Moment hierarchy for a compass-type model on a six-coordinated hexagonal net, K = (−1, −0.5)

Spins 1/2 with Pauli matrices σ = (X, Y, Z) sit on an infinite six-coordinated hexagonal net. Its 3D cell has six sites (A1 to A6), and A2(−1,0,0) is A2 shifted by (−1,0,0) cells. Each cell's 18 bonds form two symmetry classes:
class 1, K₁ = −1: x-bonds A1–A2(−1,0,0), A1–A3, A2–A4, A3–A5, A4–A6(0,0,−1), A5–A6(−1,0,0) (making chains)
class 2, K₂ = −0.5: y-bonds A1–A2(−1,1,0), A1–A3(1,0,0), A2–A4(1,1,0), A3–A5(1,1,0), A4–A6(1,0,−1), A5–A6(−1,1,0); z-bonds A1–A2, A1–A3(−1,−1,0), A2–A4(0,−1,0), A3–A5(0,−1,0), A4–A6(−1,−1,−1), A5–A6 (making separate nets)
H = Σ K σᵞᵢσᵞⱼ counts each bond once. Here γ is the bond's own axis. Bound the ground-state energy per site, e.

Bounds and proved ranges are rounded outwards (lower ends down, upper ends up). Gaps and percentages come from the printed numbers.

Let k₁, k₂ be the means of ⟨σᵞσᵞ⟩ over each class. Then e = −k₁ − k₂. A symmetry that permutes the bonds' axes permutes X, Y and Z with them, by a rotation that includes time reversal if the permutation is odd. Squares give a first bound. Products are symmetrized, so that anticommuting strings cancel, and a string outside H is bounded by ±1.
Call A1 site 0 and A3, A2(−1,0,0), A3(1,0,0), A2(−1,1,0), A2, A3(−1,−1,0) sites 1 to 6, with T₁ = X₀X₁+X₀X₂ and T₂ = Y₀Y₃+Y₀Y₄+Z₀Z₅+Z₀Z₆. For V = −2.4 + T₁ + 0.5 T₂,
  0 ≤ V² = 5.76 − 4.8 T₁ − 2.4 T₂ + T₁² + T₁T₂ + 0.25 T₂².
On average T₁ = 2k₁, T₂ = 4k₂, T₁² ≤ 4, T₁T₂ = 0 and T₂² ≤ 8, so −9.6 k₁ − 9.6 k₂ ≥ −11.76.
Multiplying by 5/48 gives e ≥ −1.2250.

Any state bounds e from above. These repeat a unit along the given cell vectors, perhaps with commuting or disjoint gates on top, so that interval arithmetic can evaluate them on the infinite lattice.
optimized unit | repeated by | e ≤
six unentangled spins | (1,0,0) (0,1,0) (0,0,1) | −1 + 10⁻⁶
six spins with 18 commuting gates exp(−iθSᶻSᶻ), one a bond, in local axes | (1,0,0) (0,1,0) (0,0,1) | −1.0610
two 12-site clusters | (2,0,0) (0,2,0) (0,0,1) | −1.0103
two 12-site clusters joined by six 4-site gates | (2,0,0) (0,2,0) (0,0,1) | −1.0271

The matrix ⟨P†Q⟩ over any list of operators is positive semidefinite in every state. A ground state averaged over symmetries keeps its energy, so entries can be equated under translations and 12 point operations, and many vanish or coincide by spin symmetries and time reversal. Optimizing over the remaining entries, or moments, is a semidefinite program, whose dual certificate is verified in interval arithmetic. The list is centred on A1, with 1 included, and reach is the sum of an operator's sites' distances from the centre, in bonds. For example, with A1, A3, A3(1,0,0), A2 as sites 0 to 3, the matrix's real part includes
P \ Q | X₀ | X₁ | iY₀Z₃ | iZ₀Y₂
X₀ | 1 | k₁ | −k₂ | k₂
X₁ | k₁ | 1 | 0 | 0
iY₀Z₃ | −k₂ | 0 | 1 | 0
iZ₀Y₂ | k₂ | 0 | 0 | 1

rung | operators added (how many) | moments | e ≥ | relative gap to −1.0610 | uncertified k₁, k₂ | seconds
1 | X, Y, Z to reach 1 (21); H's own bond strings to reach 1 (6) | 4 | −1.2248 | 15% | 0.82, 0.41 | <0.1
2 | X, Y, Z to reach 2 (99); H's own bond strings to reach 3 (36) | 215 | −1.2248 | 15% | 0.82, 0.41 | <0.1
3 | other Pauli strings on bonds to reach 1 (48) | 215 | −1.1110 | 4.7% | 0.87, 0.24 | <0.1
4 | products of spins two steps apart to reach 2 (369) | 727 | −1.1000 | 3.7% | 0.87, 0.23 | 0.4
5 | three-spin products to reach 2 (405) | 727 | −1.0914 | 2.9% | 0.87, 0.22 | 0.4
6 | H's own bond strings to reach 5 (162); other Pauli strings on bonds to reach 3 (288); three-spin products to reach 4 (1323) | 3859 | −1.0744 | 1.3% | 0.90, 0.17 | 16
Three-spin products live on connected triples.

Starting from rung 5's −1.0914, each group of operators is either dropped or extended by one shell, and the extensions' gains were used to choose rung 6:
operators | e ≥ if dropped | next reach (how many) | moments | e ≥ if extended
X, Y, Z | −1.0914 | 3 (309) | 2014 | −1.0831
H's own bond strings | −1.0963 | 5 (162) | 1859 | −1.0816
other Pauli strings on bonds | −1.0920 | 3 (288) | 1862 | −1.0834
products of spins two steps apart | −1.0998 | not run | – | –
three-spin products | −1.1000 | 3 (1215) | 1862 | −1.0772
Dropping three-spin products costs most, 0.0086 or 28% of that rung's gap. Of the extensions that were run, that of three-spin products gains most, 0.0142 or 47% of that rung's gap. Adding other Pauli strings on bonds gained 0.1138 at first, but only 0.0006 of that is lost by dropping them now.

Rung 6 raises the −1.2250 worked out above to −1.0744, with a separate certificate that isn't printed. So −1.0744 ≤ e ≤ −1.0610, which is 0.0610 to 0.0744 below the unentangled state's −1. Minimizing and maximizing a mean under rung 5 and e ≤ −1.0610 bounds it too.
symmetry-averaged mean | rung 6, uncertified | best trial state | proved range
k₁ | 0.903 | 0.942 | 0.695 to 0.976
k₂ | 0.171 | 0.119 | 0.085 to 0.366

At other values of K₂, rung 5 and a state with commuting gates, its repeating unit and angles chosen afresh for each row, give these bounds, beside the rung's uncertified means:
K₂ | e ≥ | e ≤ | relative gap | k₁ | k₂
−1.1 | −1.5732 | −1.3314 | 18% | 0.41 | 0.53
−0.9 | −1.3736 | −1.1882 | 16% | 0.54 | 0.46
−0.7 | −1.2074 | −1.1171 | 8.1% | 0.71 | 0.36
−0.3 | −1.0278 | −1.0223 | 0.54% | 0.97 | 0.10
−0.1 | −1.0027 | −1.0024 | 0.030% | 1.00 | 0.03
0.3 | −1.0278 | −1.0223 | 0.54% | 0.97 | −0.10